A lower bound from overlapping impurity models for a 10-site piece of the triangular lattice in the Hubbard model

The sites, with one orbital each, lie on a triangular grid:

 1   2   3   4   5
   6   7       8   9
    10

The 15 nearest-neighbour bonds are 1–2–3–4–5, 6–7, 8–9, 1–6, 2–6, 2–7, 3–7, 4–8, 5–8, 5–9, 6–10 and 7–10. The Hamiltonian is H = −t Σ hᵢⱼ + U Σ nᵢ↑nᵢ↓, where hᵢⱼ = Σσ (c†ᵢσ cⱼσ + h.c.) hops along a bond. Here t = 1 and U = 6, so energies are in units of t.

We bound E₀, the lowest energy of this finite lattice model with five electrons, by writing H as small impurity models plus free electrons.

Bounds are rounded outwards (lower ones down, upper ones up, after a tiny safety margin that can shift even round values). Gaps and their percentages come from the printed numbers.

The one-electron levels are −3.287, −2.602, −0.912, −0.618, 0.148, 1, 1.162, 1.491, 1.618 and 2, so five free electrons leave an open shell, with one in the orbital at −0.912. The best determinant found gives −9.261 and a Lanczos vector of spin 1/2 over 5400 determinants gives E₀ ≤ −10.545. The difference, 1.284, serves as the correlation energy.

Let P be the spin-summed density matrix of free electrons at a temperature τ. For τ = 0.1, the best of seven tried for single sites, the chemical potential is −0.93 and the occupations, each rounded from its full value, are over 1.99 (×2), 0.91, 0.09 and under 0.01 (×6). In P, site i is tied to just one other orbital, its bath fᵢ ∝ Σ Pᵢⱼcⱼ over j ≠ i. Since 6n↑n↓ = 3(n − 1)² + 3(n − 1), we take from H, for each site, the two-orbital piece 3(nᵢ − 1)² − vΣσ(c†ᵢσfᵢσ + h.c.) + a(nᵢ − 1) + b(Σσ f†ᵢσfᵢσ − 1), with fᵢ normalized. What remains has no interaction, and the lowest energies of all the parts add up to a lower bound, although the fᵢ overlap. A piece's lowest energy is taken over all electron numbers. Below, fᵢ is row i of 100P, rounded and without its smallest entries, for the first of the equivalent sites; v, a and b are tuned; and the slack is the piece's mean in the symmetry-averaged trial state less its bound.

sites | fᵢ ∝ | v | a | b | energy ≥ | slack
1, 10 | 39c₆ + 29c₂ + 25c₇ + 22c₁₀ − 9c₄ + 4c₉ | 0 | 3 | 0 | −0.0001 | 0.031
2, 7 | 48c₇ + 44c₆ + 37c₃ + 29c₁ + 25c₁₀ + 10c₄ − 6c₉ − 3c₅ − 3c₈ | 0.58 | 2.95 | −0.22 | −0.9534 | 0.106
3 | 39c₄ + 37c₂ + 37c₇ + 8c₆ − 8c₉ + 7c₅ + 7c₈ | 0.12 | 3.06 | 0.05 | −0.1771 | 0.115
4 | 45c₅ + 45c₈ + 39c₃ + 27c₉ − 11c₆ + 10c₂ + 10c₇ − 9c₁ − 9c₁₀ | 0.64 | 3.13 | 0.17 | −0.9479 | 0.095
5, 8 | 60c₈ + 49c₉ + 45c₄ + 7c₃ − 3c₂ − 3c₇ | 0.88 | 3.39 | 0.48 | −1.3162 | 0.056
6 | 44c₂ + 44c₇ + 39c₁ + 39c₁₀ − 11c₄ + 8c₃ + 4c₉ | 0.71 | 3.38 | 0.34 | −1.0961 | 0.107
9 | 49c₅ + 49c₈ + 27c₄ − 8c₃ − 6c₂ − 6c₇ + 4c₁ + 4c₆ + 4c₁₀ | 0.51 | 3.31 | 0.25 | −0.7909 | 0.057

The 10 pieces add up to at least −7.5514. H's one-body matrix less theirs has eigenvalues e = −4.7380, −4.4159, −3.7781, −3.7774, −3.7740, −3.7729, −2.8837, −2.2614, −1.7614 and −1.7273, and the remainder is Σ e(n − 1) over those orbitals, plus (U/2)(5 − 10) = −15. With 5 electrons Σ e(n − 1) is at least 10.804, so E₀ ≥ −15 + 10.804 − 7.5514 = −11.7474. The 10 pieces' slacks add up to 0.760, which is 63% of the 1.2024 between this and the upper bound.

With P unrounded, τ sets how far the baths reach. A piece can also be a bond with its baths (orthogonalized to it and each other), any one-body terms and tuned shares of U. Each bound is found and verified in about 0.2 s for sites and 1.3 s for bonds, and gaps are shares of the correlation energy.

τ | neighbours' share of Σ Pᵢⱼ², i ≠ j | E₀ ≥ from 10 sites | gap | E₀ ≥ from 15 bonds | gap
0.1 | 89% | −11.749 | 94% | −11.182 | 50%
0.2 | 91% | −11.764 | 95% | −11.184 | 50%
0.3 | 91% | −11.784 | 96% | −11.171 | 49%
0.5 | 93% | −11.804 | 98% | −11.151 | 47%
0.7 | 94% | −11.812 | 99% | −11.147 | 47%
1 | 96% | −11.806 | 98% | −11.162 | 48%
2 | 99% | −11.754 | 94% | −11.226 | 53%

At τ = 0.7, the 21 connected triples with their baths (up to six orbitals, 51 s) give E₀ ≥ −10.785, a gap of 19%. Without baths, the bounds and gaps are −12.691 (167%) for sites, −12.585 (159%) for bonds, −11.881 (104%) for triples and −11.406 (67%) for connected sets of four. At best, −10.785 ≤ E₀ ≤ −10.545. At other U, the best of those temperatures give:

U | best determinant | E₀ ≤ | τ | E₀ ≥ from sites | gap | τ | E₀ ≥ from bonds | gap
0.5 | −12.3840 | −12.3974 | 0.1 | −12.5554 | 1179% | 0.1 | −12.4321 | 259%
1 | −12.081 | −12.133 | 0.1 | −12.433 | 577% | 0.1 | −12.219 | 165%
2 | −11.484 | −11.679 | 0.1 | −12.222 | 278% | 0.1 | −11.885 | 106%
4 | −10.329 | −11.005 | 0.1 | −11.928 | 137% | 0.5 | −11.433 | 63%
8 | −8.473 | −10.219 | 2 | −11.603 | 79% | 0.7 | −10.955 | 42%